Barta's bound for the XXZ model on a 10-site fragment of the square lattice

For 10 spins 1/2, H = Σ (SᵢˣSⱼˣ + SᵢʸSⱼʸ + 0.5 SᵢᶻSⱼᶻ) over 11 bonds: 1–2, 1–3, 2–4, 3–4, 3–5, 5–6, 6–7, 7–8, 7–9, 8–10, 9–10. Bound the lowest energy E with total Sᶻ = 0, and the step from E to the lowest energy with Sᶻ = 1.

Bounds are rounded outwards (lower ones down, upper ones up) unless marked “about”, and the stars' minima are rounded down. Errors and the step's range come from the printed bounds.

Rotating the sublattice {1,4,5,7,10} by π about z (Marshall) makes every exchange element −1/2, so E ≥ min Hψ/ψ for any ψ > 0 on the 252 configurations with 5 spins down. If a counts antiparallel bonds, ψ = 1 has Hψ/ψ = 1.375 − 0.75a. As a is at most 11 and averages 11×2×5×5/(10×9) = 55/9, −6.875 ≤ E ≤ −3.208.

Take ψ = tᵃ with t = 1.28. Exchanging an antiparallel bond's spins adds −½t^(the change in a) to the diagonal energy. The worst configuration at each a:
a | configurations | down spins of the worst | Hψ/ψ
11 | 2 | {2,3,6,8,9} | −1.375 − ½(5t⁻² + 6t⁻³) ≥ −4.332
10 | 4 | {1,4,5,8,9} | −1.125 − ½(1 + 2t⁻¹ + 4t⁻² + 3t⁻³) ≥ −4.343
9 | 10 | {2,3,5,8,9} | −0.875 − ½(t² + 4t⁻¹ + 4t⁻²) ≥ −4.478
8 | 28 | {2,3,5,7,8} | −0.625 − ½(t² + t + 1 + 3t⁻¹ + 2t⁻²) ≥ −4.367
7 | 52 | {1,4,6,7,8} | −0.375 − ½(t³ + 2t² + 2t⁻¹ + 2t⁻²) ≥ −4.454
6 | 68 | {1,3,5,7,8} | −0.125 − ½(t³ + 2t² + t + 1 + t⁻¹) ≥ −4.343
5 | 60 | {1,2,6,7,8} | 0.125 − ½(2t³ + 3t²) ≥ −4.430
4 | 12 | {1,3,5,6,7} | 0.375 − ½(t³ + t² + 2t) ≥ −2.773
3 | 14 | {1,2,3,5,6} | 0.625 − ½(t³ + t + 1) ≥ −1.564
1 | 2 | {1…5} | 1.125 − ½(t²) ≥ 0.305
So E ≥ −4.478. Raising t worsens the row a = 7, and lowering it a = 9. Numerically, those values of a hold 16% and 20% of the true state's weight.

For comparison, a star of d bonds with Sᶻ = m has its lowest level at −Δ/4 − ½√((d+1)²/4 + (Δ² − 1)m²) if |m| ≤ (d − 1)/2, where Δ = 0.5 is the zz coupling. Its polarized states, at Δd/4, lie higher. H is the sum of the stars of 2 and 3 bonds around {1,4,5,7,10}, with the minima −0.125 − ½√(1.5² − 0.75×0.5²) and −0.125 − 4/4, so E ≥ −4×0.844 − 1.125 = −4.501.

The eigenvector certifies −4.19317 ≤ E ≤ −4.19316. Barta's and Rayleigh's bounds, each optimized, with parameters counted after symmetry and errors relative to that upper end:
  tᵃ (1 parameter): −4.470 (6.6%) and −3.948 (5.8%)
  a factor per bond (4 parameters): −4.343 (3.6%) and −3.981 (5.1%)
  + pairs at distance 2 (8 parameters): −4.244 (1.2%) and −4.1886 (0.11%)
  + all pairs (13 parameters): −4.218 (0.59%) and −4.19311 (0.0012%)
Rayleigh's best t is about 1.416, and at its unrounded value Barta's bound is about −5.7.

With 4 spins down, such functions give [−3.841, −3.8021]. So by them alone the step lies between −3.841 + 4.19311 = 0.35211 and −3.8021 + 4.218 = 0.4159. That sector's eigenvector certifies [−3.80379, −3.80378], and the two eigenvectors narrow the difference to [0.38937, 0.38939].